Ground-state phase diagram of the hard-core lattice gas on the honeycomb lattice

The infinite honeycomb lattice consists of the integer points (x, y) with x − y not divisible by 3, with metric R² = x² + xy + y². Each site has an occupation n = 0 or 1, and H = Σ V nᵢnⱼ − Σ μ nᵢ, counting each pair once, with couplings labelled by symmetry class. No two particles may form a pair of class 1, 2, 3, 4, 5 or 6.

class | R² | example | pairs per site
1 | 1 | (1,0) to (0,1) | 3/2
2 | 3 | (2,0) to (0,1) | 3
3 | 4 | (−1,0) to (1,0) | 3/2
4 | 7 | (−2,0) to (0,1) | 3
5 | 9 | (−2,0) to (1,0) | 3
6 | 12 | (−2,0) to (0,2) | 3
7 | 13 | (4,0) to (0,1) | 3
8 | 16 | (−2,0) to (2,0) | 3/2
9 | 19 | (−2,0) to (1,2) | 3

Bound the ground-state energy per site, E₀, for all real V₇, V₈, V₉ and μ.

With spatial averages θ = ⟨n⟩ and P = ⟨nᵢnⱼ⟩, the energy per site is E = −μθ + 3V₇P₇ + (3/2)V₈P₈ + 3V₉P₉. An inequality that holds in every state of a small cluster can be averaged over all the cluster's symmetry images. That makes it a linear constraint on these moments in any configuration, periodic or not. Below, a, b, c, … are the values on a cluster's sites, in order, and brackets give the classes of their pairs.

On the 8-site cluster a (1,−3), b (2,−2), c (1,0), d (2,0), e (−3,1), f (0,1), g (−2,2), k (0,2), add these lines, whose means follow the arrows:
  a + e → 2θ
  −(ad + af + ce + ek) → −4P₇
  −ae → −P₈
  −(ag + be) → −2P₉
Over 21 allowed states the least sum is 0, so L₁ = 2θ − 4P₇ − P₈ − 2P₉ ≥ 0.
On the 10-site cluster a (0,−1), b (4,−1), c (−1,0), d (4,0), e (−1,1), f (3,1), g (0,2), k (1,2), l (−1,3), m (1,3), add:
  a + b → 2θ
  −(ak + al + bg + bm) → −4P₇
  −2ab → −2P₈
  cm + dl − (af + be) → 0, in class 9
  am + bl − (ad + bc) → 0, in a further class 10, with R² = 21
Over 32 allowed states the least sum is 0, so L₂ = θ − 2P₇ − P₈ ≥ 0.
On a (2,−3), b (4,−3), c (−1,0), d (4,0), e (−1,1), f (0,1), g (2,1), k (3,1), l (0,2), m (1,2), add:
  a + b → 2θ
  −(ae + bk) → −2P₇
  −(ag + bf) → −2P₈
  −(ad + al + bc + bm) → −4P₉
  ck + de − (am + bl) → 0, in class 10
Over 33 allowed states the least sum is 0, so L₃ = θ − P₇ − P₈ − 2P₉ ≥ 0.
On a (0,−2), b (2,−2), c (0,−1), d (1,−1), e (−2,0), f (−1,0), g (1,0), k (2,0), l (−1,1), m (0,1), o (−2,2), p (0,2) [63 pairs excluded; ap, bo, ek in class 8], the integer N = a+b+c+d+e+f+g+k+l+m+o+p has ⟨N⟩ = 12θ and ⟨N²⟩ = 12θ + 6P₈, so (N−1)(N−2) ≥ 0 gives L₄ = 1 − 12θ + 3P₈ ≥ 0.
On a (0,−2), b (2,−2), c (3,−2), d (0,−1), e (1,−1), f (3,−1), g (−2,0), k (−1,0), l (1,0), m (2,0), o (−1,1), p (0,1), r (2,1), s (−2,2), t (0,2), u (1,2), add:
  g − (a + b + c + d + e + f + k + l + m + o + p + r + s + t + u) → −14θ
  af + bu + co + ct + du + fk + kr + rs → 8P₇
  at + bs − gm → P₈
  ar + fs − (cg + gu) → 0, in class 9
  au + cs − (fg + gr) → 0, in class 10
Over 36 allowed states the least sum is −1, so L₅ = 1 − 14θ + 8P₇ + P₈ ≥ 0.
On a (2,−2), b (3,−2), c (0,−1), d (1,−1), e (3,−1), f (4,−1), g (−1,0), k (1,0), l (2,0), m (4,0), o (−1,1), p (0,1), r (2,1), s (3,1), t (0,2), u (1,2), v (−1,3), w (1,3), add:
  −(a + b + d + e + k + l + o + p + r + s + t + u + v + w) → −14θ
  as + au + bo + bt → 4P₇
  dw + ev + os → 3P₈
  av + bw + gw + mv → 4P₉
  aw + bv − (cm + fg) → 0, in class 10
Over 54 allowed states the least sum is −1, so L₆ = 1 − 14θ + 4P₇ + 3P₈ + 4P₉ ≥ 0.
On a (2,−2), b (3,−2), c (0,−1), d (1,−1), e (3,−1), f (4,−1), g (−1,0), k (1,0), l (2,0), m (4,0), o (−1,1), p (0,1), r (2,1), s (3,1), t (0,2), u (1,2), v (3,2), w (−1,3), β (1,3), γ (2,3), ζ (−1,4), η (0,4), add:
  o + w − (a + b + e + f + k + l + m + p + r + s + t + u + v + γ) → −12θ
  as + au + bt + eγ + ft + kγ + mp + pv − (cw + oη) → 6P₇
  bv + cf + mη − (dβ + ew + os) → 0, in class 8
  −(aw + dζ + fo + gβ + mw + oγ) → −6P₉
  av + bγ + cm + fg + fη + mζ − (bw + cβ + dη + fw + mo + ov) → 0, in class 10
  aγ − cη → 0, in a further class 11, with R² = 25
Over 118 allowed states the least sum is −1, so L₇ = 1 − 12θ + 6P₇ − 6P₉ ≥ 0.
On the sites of L₇, add:
  −(c + η) − 3(a + γ) − 4(b + e + f + k + l + m + p + r + s + t + u + v) → −56θ
  4(bt + dm + ft + fβ + mp + pv) + 3(as + au + eγ + kγ) + bo + cu + eg + kη + sζ + vw − (cw + oη) → 40P₇
  4bv + 2(cf + mη) − 4dβ → 4P₈
  cs + eη − (aw + oγ) − 4(dζ + gβ) → −8P₉
  3(av + bγ) + 2(cm + fη) − (aβ + cζ + dγ + gη) − 3(cβ + dη) → 0, in class 10
  2aγ − 2cη → 0, in class 11
  bη + cv − (aζ + gγ) → 0, in a further class 12, with R² = 27
Over 118 allowed states the least sum is −4, so L₈ = 1 − 14θ + 10P₇ + P₈ − 2P₉ ≥ 0.
On the sites of L₇, add:
  o + w − (a + b + e + f + k + l + m + p + r + s + t + u + v + γ) → −12θ
  as + au + bt + dm + eg + eγ + ft + fβ + kγ + mp + pv + sζ → 12P₇
  bv − (dβ + ew + gζ + os) → −3P₈
  −(aw + dζ + fo + gβ + mw + oγ) → −6P₉
  av + bγ + cm + fg + fη + mζ − (bw + cβ + dη + fw + mo + ov) → 0, in class 10
  aγ − cη → 0, in class 11
Over 118 allowed states the least sum is −1, so L₉ = 1 − 12θ + 12P₇ − 3P₈ − 6P₉ ≥ 0.
On the sites of L₇, add:
  5(o + w) − 2(a + b + e + f + k + l + m + p + r + s + t + u + v + γ) → −18θ
  2(as + au + bt + eγ + ft + kγ + mp + pv) − 2(cw + oη) → 12P₇
  2bv − 2(dβ + gζ) − 5(ew + os) → −12P₈
  −2(dζ + gβ) − 5(aw + fo + mw + oγ) → −24P₉
  2(av + bγ + cm + eζ + fg + fη + gs + mζ) − 3(fw + mo) − 5(bw + ov) → 0, in class 10
  2aγ − 2cη → 0, in class 11
Over 118 allowed states the least sum is −2, so L₁₀ = 1 − 9θ + 6P₇ − 6P₈ − 12P₉ ≥ 0.
On the sites of L₇, add:
  2(o + w) − (d + β) − 4(a + b + e + f + k + l + m + p + r + s + t + u + v + γ) → −54θ
  4(as + au + bt + eγ + ft + kγ + mp + pv) + 2(dm + eg + fβ + sζ) − 2(cw + oη) → 36P₇
  4bv + 2(cf + mη) − 2(dβ + ew + gζ + os) → 0, in class 8
  bβ + dv − 2(aw + fo + mw + oγ) − 3(dζ + gβ) → −12P₉
  4(av + bγ) + 2(cm + fg + fη + mζ) + aβ + dγ − 2(bw + cζ + fw + gη + mo + ov) − 3(cβ + dη) → 0, in class 10
  4aγ − 4cη → 0, in class 11
Over 118 allowed states the least sum is −4, so L₁₁ = 2 − 27θ + 18P₇ − 6P₉ ≥ 0.

These, with the obvious P₇ ≥ 0, P₈ ≥ 0 and P₉ ≥ 0, enclose a polytope with 11 vertices. As E is linear, its least value at a vertex bounds E₀ from below.

vertex | k with Lₖ = 0 | θ | P₇ | P₈ | P₉ | E
I | 1, 2, 3 | 0 | 0 | 0 | 0 | 0
II | 5, 6, 8 | 1/14 | 0 | 0 | 0 | −μ/14
III | 1, 2, 3, 4, 5, 6, 7, 10, 11 | 1/11 | 1/33 | 1/33 | 1/66 | (2V₇ + V₈ + V₉ − 2μ)/22
IV | 1, 2, 4, 6 | 1/12 | 1/24 | 0 | 0 | (3V₇ − 2μ)/24
V | 1, 3, 4, 7 | 1/12 | 1/36 | 0 | 1/36 | (V₇ + V₉ − μ)/12
VI | 2, 5, 9, 10, 11 | 1/12 | 1/72 | 1/18 | 0 | (V₇ + 2V₈ − 2μ)/24
VII | 3, 7, 8, 9, 10, 11 | 1/15 | 0 | 0 | 1/30 | (3V₉ − 2μ)/30
VIII | 5, 8, 9, 11 | 2/27 | 0 | 1/27 | 0 | (3V₈ − 4μ)/54
IX | 2, 5, 6 | 2/23 | 1/46 | 1/23 | 0 | (3V₇ + 3V₈ − 4μ)/46
X | 4, 5, 6, 7, 8, 11 | 1/12 | 1/48 | 0 | 1/48 | (3V₇ + 3V₉ − 4μ)/48
XI | 2, 3, 9, 10 | 1/15 | 0 | 1/15 | 0 | (3V₈ − 2μ)/30

Periodic structures realize these:
I: the empty lattice.
II: particles only where 4x − y ≡ 2 mod 21 (14-site √7×√7 cell).
III: particles only where 4x − y ≡ 1, 17 mod 33 (22-site cell).
IV: particles only where 2x + 7y ≡ 1, 14 mod 36 (24-site cell).
V: particles only at (4,0), (0,1), with periods (3,3), (6,−6) (24-site cell).
VI: particles only where 4x − y ≡ 1, 17 mod 36 (24-site cell).
VII: particles only where 7x − y ≡ 1, 20 mod 45 (30-site cell).
VIII: particles only at (−1,−3), (4,−3), (0,1), (4,2), with periods (9,0), (0,9) (54-site 3√3×3√3 cell).

No structure was found for IX, X or XI, so the bounds do not meet everywhere. At μ = 0, V₇ = 0, V₈ = −1, V₉ = 0, for example, XI and VI give −1/10 ≤ E₀ ≤ −1/12, a gap of 20% of the range of the realized vertices' energies, −1/12 to 0. A structure found away from the vertices narrows this gap. A realized vertex is a ground state wherever no adjacent vertex (in brackets) is lower, for example:
VI: 13V₇ + 12V₉ ≥ 10V₈ + 2μ (III), 12V₉ + 2μ ≥ 5V₇ + 10V₈ (VII), 2μ ≥ 9V₇ + 6V₈ (VIII), 13V₇ ≥ 10V₈ + 2μ (IX), 2V₈ + 2μ ≥ 5V₇ (XI).
VII: 2μ ≥ 3V₉ (I), 21V₉ + μ ≤ 0 (II), 30V₇ + 15V₈ ≥ 18V₉ + 8μ (III), 5V₇ ≥ V₉ + μ (V), 5V₇ + 10V₈ ≥ 12V₉ + 2μ (VI), 15V₈ ≥ 27V₉ + 2μ (VIII), 15V₇ ≥ 9V₉ + 4μ (X), V₈ ≥ V₉ (XI).
VIII: μ ≥ 21V₈ (II), 9V₇ + 6V₈ ≥ 2μ (VI), 27V₉ + 2μ ≥ 15V₈ (VII), 27V₇ + 27V₉ ≥ 24V₈ + 4μ (X), 6V₈ + μ ≥ 0 (XI).

The last table starts from the box in which each moment has its own range, and admits the Lₖ by cluster size. It counts the region's vertices and those that a structure realizes. The searches whose results were kept took 0.4 s, with candidate clusters and inequalities already listed.

inequalities | vertices | realized | relative volume
none | 16 | 1 | 1750000
up to 8 sites | 8 | 1 | 68400
up to 10 sites | 7 | 1 | 26300
up to 12 sites | 7 | 4 | 1.71
up to 16 sites | 10 | 5 | 1.09
up to 18 sites | 10 | 5 | 1.06
up to 22 sites | 11 | 8 | 1.00